Handy–Bessis bounds for the potential 2r⁶ (three dimensions, ℓ = 1)

A particle in three dimensions has H = p² + V(r), with V = 2r⁶ and ħ = 2m = 1. Its angular momentum is ℓ = 1. Bound the lowest level of this sector, E₀.

Bounds, including derived ones, are rounded outwards (lower ones down, upper ones up). Widths and widening factors come from the printed numbers.

The reduced radial function u obeys −u″ + Uu = Eu, with U = 2r⁻² + 2r⁶, and vanishes at the origin like r². The lowest state has no node, so μₜ = ∫rᵗ Gu dr, with G = r², are the moments of a positive measure. For a test function Gh, (H − E)Gh = GR with
  R = −h″ − 4r⁻¹h′ + (2r⁶ − E)h.
At E = E₀, ∫GRu dr = 0. Taking h = rᵗ gives
  2μₜ₊₆ − Eμₜ − t(t + 3)μₜ₋₂ = 0
With μ₀ = 1, in terms of E, μ₁, μ₋₁, μ₂ and μ₃,
  μ₆ = 0.5E
  μ₇ = 0.5Eμ₁ + 2μ₋₁
  μ₈ = 5 + 0.5Eμ₂
  μ₉ = 9μ₁ + 0.5Eμ₃

Their Hankel matrix must be positive, also when weighted by r⁻¹. For instance,
  μ₄μ₆ − μ₅² = 0.5Eμ₄ − μ₅² ≥ 0
  μ₅μ₇ − μ₆² = −0.25E² + 0.5Eμ₁μ₅ + 2μ₅μ₋₁ ≥ 0
Where that fails, some h has R > 0, which the integral above forbids at E₀. At E = 8,
  h = r² − 3.4r + 2.96
  h′ = 2r − 3.4
  h″ = 2
  R = 2r⁸ − 6.8r⁷ + 5.92r⁶ − 8r² + 27.2r − 33.68 + 13.6r⁻¹
R is positive for r > 0, with minimum 0.18 at r ≈ 0.924. As h > 0 too, the local energy E + R/h exceeds E, and E₀ > 8 (Barta).
At E = 10.7,
  h = r⁴ − 5r³ + 8r² − 3.3r − 1.28
  h′ = 4r³ − 15r² + 16r − 3.3
  h″ = 12r² − 30r + 16
  R = 2r¹⁰ − 10r⁹ + 16r⁸ − 6.6r⁷ − 2.56r⁶ − 10.7r⁴ + 53.5r³ − 113.6r² + 125.31r − 66.304 + 13.2r⁻¹
R is positive for r > 0, with minimum 0.013 at r ≈ 1.26. Here h changes sign at r ≈ 1.62. Kept only where h < 0, so that hR < 0, the test function is a trial state of energy below E, so E₀ < 10.7.
The table has the best bounds found as more moments are used, each with an exactly checked h. Diagonalization guides the search for E. The interval's width is relative to the first excitation energy in this sector, E₁ − E₀ ≈ 15.2.

moments up to | matrix size | E₀ | width | seconds
r⁶ | 4 | ≥ −0.1 | — | 0.04
r⁸ | 5 | ≥ 8.4 | — | 0.06
r¹⁰ | 6 | [8.5, 10.54] | 0.13 | 0.09
r¹² | 7 | [9.95, 10.53] | 0.038 | 0.09
r¹⁴ | 8 | [9.99, 10.103] | 0.0074 | 0.1
r¹⁶ | 9 | [10.056, 10.082] | 0.0017 | 0.1
r²⁰ | 11 | [10.0664, 10.0679] | 9.9×10⁻⁵ | 0.2
r²⁴ | 13 | [10.067178, 10.067245] | 4.4×10⁻⁶ | 0.3
r²⁸ | 15 | [10.0672257, 10.0672288] | 2.0×10⁻⁷ | 0.4

With moments up to r¹²: leaving out the matrix weighted by r⁻¹ widens the interval to [7.1, 11.3], by a factor of 7.2. Any positive factor may multiply both the measure and the test function, which changes the recursion. With moments up to r¹², and factors scaled to the diagonalized state's size:

factor | E₀ | width
exp(−r) | [9.69, 10.30] | 0.040
exp(−3r) | [9.76, 10.7] | 0.062
exp(−7r) | [8.9, 10.8] | 0.13
exp(−0.6r²) | [9.84, 10.12] | 0.018
exp(−1.5r²) | [10.033, 10.24] | 0.014
exp(−4r²) | [6.9, 12.1] | 0.34

With the factor exp(−1.5r²),
  R = −h″ + (6r − 4r⁻¹)h′ + (2r⁶ − 9r² + 15 − E)h
  2μₜ₊₆ − 9μₜ₊₂ + [3(2t + 5) − E]μₜ − t(t + 3)μₜ₋₂ = 0
At E = 10.02,
  h = r⁶ − 4.7r⁵ + 8.2r⁴ − 7.6r³ + 4.44r² − 1.09r + 1.173
  h′ = 6r⁵ − 23.5r⁴ + 32.8r³ − 22.8r² + 8.88r − 1.09
  h″ = 30r⁴ − 94r³ + 98.4r² − 45.6r + 8.88
  R = 2r¹² − 9.4r¹¹ + 16.4r¹⁰ − 15.2r⁹ − 0.12r⁸ + 40.12r⁷ − 30.474r⁶ − 96.006r⁵ + 143.676r⁴ + 23.162r³ − 164.7658r² + 124.8318r − 38.55846 + 4.36r⁻¹
R is positive for r > 0, with minimum 0.0091 at r ≈ 1.14. Also h > 0, so E₀ > 10.02.
At E = 10.4,
  h = r⁴ − r³ − 0.6r² − 0.1r − 1.9
  h′ = 4r³ − 3r² − 1.2r − 0.1
  h″ = 12r² − 6r − 1.2
  R = 2r¹⁰ − 2r⁹ − 1.2r⁸ − 0.2r⁷ − 12.8r⁶ + 9r⁵ + 34r⁴ − 21.7r³ − 20.86r² + 16.94r − 2.74 + 0.4r⁻¹
R is positive for r > 0, with minimum 0.041 at r ≈ 0.754. Here h changes sign at r ≈ 1.74, so E₀ < 10.4.

moments up to | E₀ with this factor | width | seconds
r⁶ | ≥ 7.6 | — | 0.05
r⁸ | [8.6, 12.3] | 0.24 | 0.09
r¹⁰ | [9.4, 10.29] | 0.059 | 0.08
r¹² | [10.033, 10.24] | 0.014 | 0.1
r¹⁴ | [10.041, 10.083] | 0.0028 | 0.1
r¹⁶ | [10.061, 10.0704] | 6.2×10⁻⁴ | 0.2
r²⁰ | [10.06694, 10.06729] | 2.3×10⁻⁵ | 0.2
r²⁴ | [10.0672233, 10.067237] | 9.0×10⁻⁷ | 0.3
r²⁸ | [10.0672281, 10.0672287] | 3.9×10⁻⁸ | 0.4

Perturbation theory about the oscillator 9r², whose lowest state is r² exp(−1.5r²), multiplies that state by 1 + h₁ + h₂ + …, with
  h₁ = (33r² − 9r⁴ − 4r⁶)/72
  h₂ = (38130r² + 51345r⁴ − 17770r⁶ − 2655r⁸ + 4104r¹⁰ + 720r¹²)/466560
Its partial sums, of the terms as rounded, compare with the best bounds on E₀ as follows.

order | energy term | sum | (sum − nearer bound)/(E₁ − E₀)
0 and 1 | 125/12 ≈ 10.417 | 10.417 | 0.023
2 | −6355/7776 ≈ −0.817 | 9.600 | −0.031
3 | ≈ 2.129 | 11.729 | 0.11
4 | ≈ −10.101 | 1.628 | −0.56
5 | ≈ 65.721 | 67.349 | 3.8
6 | ≈ −559.185 | −491.836 | −33

Let E* be the lowest level for ℓ = 2. With test functions r³ exp(−1.5r²) h,
  R = −h″ + (6r − 6r⁻¹)h′ + (2r⁶ − 9r² + 21 − E)h
  2μₜ₊₆ − 9μₜ₊₂ + [3(2t + 7) − E]μₜ − t(t + 5)μₜ₋₂ = 0
  μ₆ = −10.5 + 0.5E + 4.5μ₂
  μ₇ = −13.5μ₁ + 0.5Eμ₁ + 3μ₋₁ + 4.5μ₃
  μ₈ = 7 − 16.5μ₂ + 0.5Eμ₂ + 4.5μ₄
At E = 15.2,
  h = r⁴ − 5r³ + 8r² − 5r + 2.3
  h′ = 4r³ − 15r² + 16r − 5
  h″ = 12r² − 30r + 16
  R = 2r¹⁰ − 10r⁹ + 16r⁸ − 10r⁷ − 4.4r⁶ + 45r⁵ − 42.2r⁴ − 74r³ + 85.7r² + 61r − 98.66 + 30r⁻¹
R is positive for r > 0, with minimum 0.14 at r ≈ 1.17. Also h > 0, so E* > 15.2.
At E = 16.6,
  h = r⁴ + 20r³ − 25r² − 10r − 23
  h′ = 4r³ + 60r² − 50r − 10
  h″ = 12r² + 120r − 50
  R = 2r¹⁰ + 40r⁹ − 50r⁸ − 20r⁷ − 55r⁶ − 180r⁵ + 253.4r⁴ + 538r³ − 239r² − 584r + 248.8 + 60r⁻¹
R is positive for r > 0, with minimum 1.8 at r ≈ 0.832. Here h changes sign at r ≈ 1.75, so E* < 16.6.
Moments up to r²⁸ put E* in [15.8808677, 15.8808683], and E* − E₀ in [5.8136390, 5.8136402].